Proving the ground-state spin of a six-site piece of the triangular lattice as a hopping varies

The sites, with one orbital each, lie on a triangular grid:

   1   2
 3   4   5
   6

The nine nearest-neighbour bonds are 1–2, 3–4–5, 1–3, 1–4, 2–4, 2–5, 3–6 and 4–6. The Hamiltonian is H = −t Σ hᵢⱼ + U Σ nᵢ↑nᵢ↓ + V Σ (nᵢ − 1)(nⱼ − 1), where hᵢⱼ = Σσ (c†ᵢσ cⱼσ + h.c.) hops along a bond. Here t = 1, U = 4 and V = 2 on the bonds, so energies are in units of t.

Let H(λ) be this Hamiltonian with the hopping on 1–2 and 1–3 multiplied by λ. E(S) is the finite model's lowest energy with four electrons and total spin S. Which spin is lowest at each point of 1.2 ≤ λ ≤ 2.4?

Lower bounds are rounded down, intervals where the spin is proved are rounded inwards, and those that contain a crossing outwards. Percentages come from the printed intervals.

Values on a grid prove nothing in between, but each E is a minimum of functions linear in λ, and so is concave. It therefore lies above the chord through any two lower bounds, between their points, and below the straight line ⟨H(λ)⟩ of any one trial state, whose slope is that state's hopping energy on the scaled bonds per unit λ. The lower bounds below come from verified Cholesky factorizations (the numbers of multiplets are 105 for S = 0 and 105 for S = 1; 0.07 s in all), and the lines from the lowest state at each point, rounded upwards.

λ | E(0) ≥ | line above E(0) | E(1) ≥ | line above E(1) | other spins ≥
1.2 | −7.0461 | −5.6664 − 1.1496λ | −6.6037 | −4.4571 − 1.7888λ | −2.7059
1.96 | −8.0641 | −5.0477 − 1.5389λ | −8.0640 | −4.0501 − 2.0478λ | −3.5446
2 | −8.1261 | −5 − 1.5629λ | −8.1462 | −4.0247 − 2.0606λ | −3.5927
2.4 | −8.8149 | −4.1507 − 1.9433λ | −8.9953 | −3.755 − 2.1834λ | −4.0873

The lines above E(1) from λ = 2 and 2.4 meet at λ ≈ 2.19625, at a height of −8.5503. The nearest rival chord, under E(0), is at −8.4640 there and clears both ends too, so S = 1 on that whole interval. Between λ = 2.4 and 2, the chord under E(0) minus the line −3.755 − 2.1834λ above E(1) goes from 0.18026 to −0.0043, which gives S = 1 from 2.4 down to 2.010. The points were chosen one at a time, each near the middle of a long stretch that was still open. Using every interval's chords and the lines from its two ends, they decide this much:

point added | proved | share of the range left open
1.2 and 2.4 | S = 0 on (1.2, 1.72); S = 1 on (2.15, 2.4) | 36%
2 | S = 0 on (1.2, 1.944); S = 1 on (1.973, 2.4) | 2.4%
1.96 | S = 0 on (1.2, 1.9598); S = 1 on (1.9607, 2.4) | 0.075%

The singlet and the triplet cross somewhere in 1.9598 ≤ λ ≤ 1.9607. At λ = 1.96 their lines' slopes are −1.5389 and −2.0478, so raising λ favours the triplet.